Casimir inequalities for the spin-(½, 3/2, 3/2, ½) Heisenberg dimer–plaquette chain

Each cell n ∈ ℤ has spins aₙ, bₙ, cₙ and dₙ of lengths ½, 3/2, 3/2 and ½ (ħ = 1), and

H = Σₙ [4 (aₙ·bₙ + aₙ·cₙ + bₙ·dₙ + cₙ·dₙ) + 3 bₙ·cₙ + 6 dₙ·aₙ₊₁].

Bound the ground-state energy per cell, e, in exact rationals by adding angular momenta.

Bounds and percentage ranges are rounded outwards (lower ends down, upper ends up). The gap and percentages come from the printed bounds.

Averaged over n, let x = ⟨aₙ·bₙ + aₙ·cₙ + bₙ·dₙ + cₙ·dₙ⟩/4, y = ⟨bₙ·cₙ⟩ and z = ⟨dₙ·aₙ₊₁⟩, so that e = 16x + 3y + 6z. A block here is two groups of spins, with one coupling inside each and one between them. The pairs in a group of total length A add up to [A(A + 1) − Σs(s + 1)]/2, and groups of lengths A ≥ B have a scalar product in [−B(A + 1), AB]. A block's lowest level, averaged over its images under the lattice's symmetries, is a linear inequality on the means, and a linear program combines these.

Single bonds give x ≥ −5/4, y ≥ −15/4 and z ≥ −3/4, so e ≥ −20 − 45/4 − 9/2 = −143/4 = −35.75.

Blocks of three spins:
- (a₁ + b₁ + c₁)² ≥ 3/4 (spin ½ or more) puts its three pairs' sum at or above (3/4 − 3/4 − 2×15/4)/2, so 2x + y ≥ −15/4 (the last optimum had −25/4).
- With b₁ + c₁ of length 0, 1, 2 or 3, 4 a₁·(b₁ + c₁) + b₁·c₁ is at least 0 − 15/4 = −15/4, −4 − 11/4 = −27/4, −6 − 3/4 = −27/4 or −8 + 9/4 = −23/4, so 8x + y ≥ −27/4 (was −55/4).
Then e = (4/3)(2x + y) + (5/3)(8x + y) + 6z ≥ −5 − 45/4 − 9/2 = −83/4 = −20.75. An optimal point is x = −1/2, y = −11/4, z = −3/4. Such blocks of four, five or six gain nothing in x, y and z alone.

Bring in the uncoupled p = ⟨bₙ·aₙ₊₁ + cₙ·aₙ₊₁ + dₙ·bₙ₊₁ + dₙ·cₙ₊₁⟩/4, which must cancel in the end:
- With b₁ + c₁ + a₂ of length ½, 3/2, 5/2 or 7/2, 3 d₁·(b₁ + c₁ + a₂) + b₁·c₁ + b₁·a₂ + c₁·a₂ is at least −9/4 − 15/4 = −6, −15/4 − 9/4 = −6, −21/4 + 1/4 = −5 or −27/4 + 15/4 = −3, so 6x + y + 3z + 2p ≥ −6.
- With b₁ + c₁ + a₂ of length ½, 3/2, 5/2 or 7/2, 5 d₁·(b₁ + c₁ + a₂) + b₁·c₁ + b₁·a₂ + c₁·a₂ is at least −15/4 − 15/4 = −15/2, −25/4 − 9/4 = −17/2, −35/4 + 1/4 = −17/2 or −45/4 + 15/4 = −15/2, so 10x + y + 5z + 2p ≥ −17/2.
- With b₁ + c₁ of length 0, 1, 2 or 3, −2 a₂·(b₁ + c₁) + b₁·c₁ is at least 0 − 15/4 = −15/4, −1 − 11/4 = −15/4, −2 − 3/4 = −11/4 or −3 + 9/4 = −3/4, so y − 4p ≥ −15/4.
Then e = (1/2)(8x + y) + (7/6)(6x + y + 3z + 2p) + (1/2)(10x + y + 5z + 2p) + (5/6)(y − 4p) ≥ −27/8 − 7 − 17/4 − 25/8 = −71/4 = −17.75. An optimal point is x = −1/2, y = −11/4, z = −1/4, p = 1/4.

All two-group blocks of up to six among seven consecutive spins (ordered a₁, b₁, c₁, d₁, a₂, …), with 11 unknowns, stay at −71/4. The uncoupled p was picked with hindsight, by trying subsets of the means in this program's certificate.

From above, take products of blocks in which two groups at full length are coupled to their least total spin. The projection theorem gives the moments, and a bond between blocks has their product. Periods of 1 and 2 cells were searched.
- Single spins, repeated every cell: point a₁, c₁ up and b₁, d₁ down. Then x = (−2×3/4 + 2×3/4)/4 = 0, y = −9/4 and z = −1/4, so e ≤ −33/4 = −8.25.
- Pairs, repeated every cell: couple b₁ with c₁ to a singlet, so that ⟨b₁·c₁⟩ = −15/4; couple d₁ with a₂ to a singlet, so that ⟨d₁·a₂⟩ = −3/4. Then x = 0, y = −15/4 and z = −3/4, so e ≤ −63/4 = −15.75.
- Up to five spins: nothing lower was found.

Numerically, weighted clusters of 9 spins certify e ≥ −17.188 (0.2 s for the best cluster tried), and a matrix-product state of bond dimension 32 certifies e ≤ −17.100 (0.8 s). The gap between the rational bounds −71/4 and −63/4 is 2.00, about 12% of |e| ≈ 17.100. By the numerical bounds, the rational lower bound's own error is 28 to 33% of that gap.

The matrix-product state has x = −0.4391, y = −2.7500, z = −0.3042 and p = 0.1595 (uncertified). Its excess over −71/4 is the sum of each inequality's slack times its multiplier:

inequality | slack | multiplier | product
8x + y ≥ −27/4 | 0.4872 | 1/2 | 0.2436
6x + y + 3z + 2p ≥ −6 | 0.0218 | 7/6 | 0.0254
10x + y + 5z + 2p ≥ −17/2 | 0.1570 | 1/2 | 0.0785
y − 4p ≥ −15/4 | 0.3620 | 5/6 | 0.3017

These products, from the rounded means, add up to 0.6492.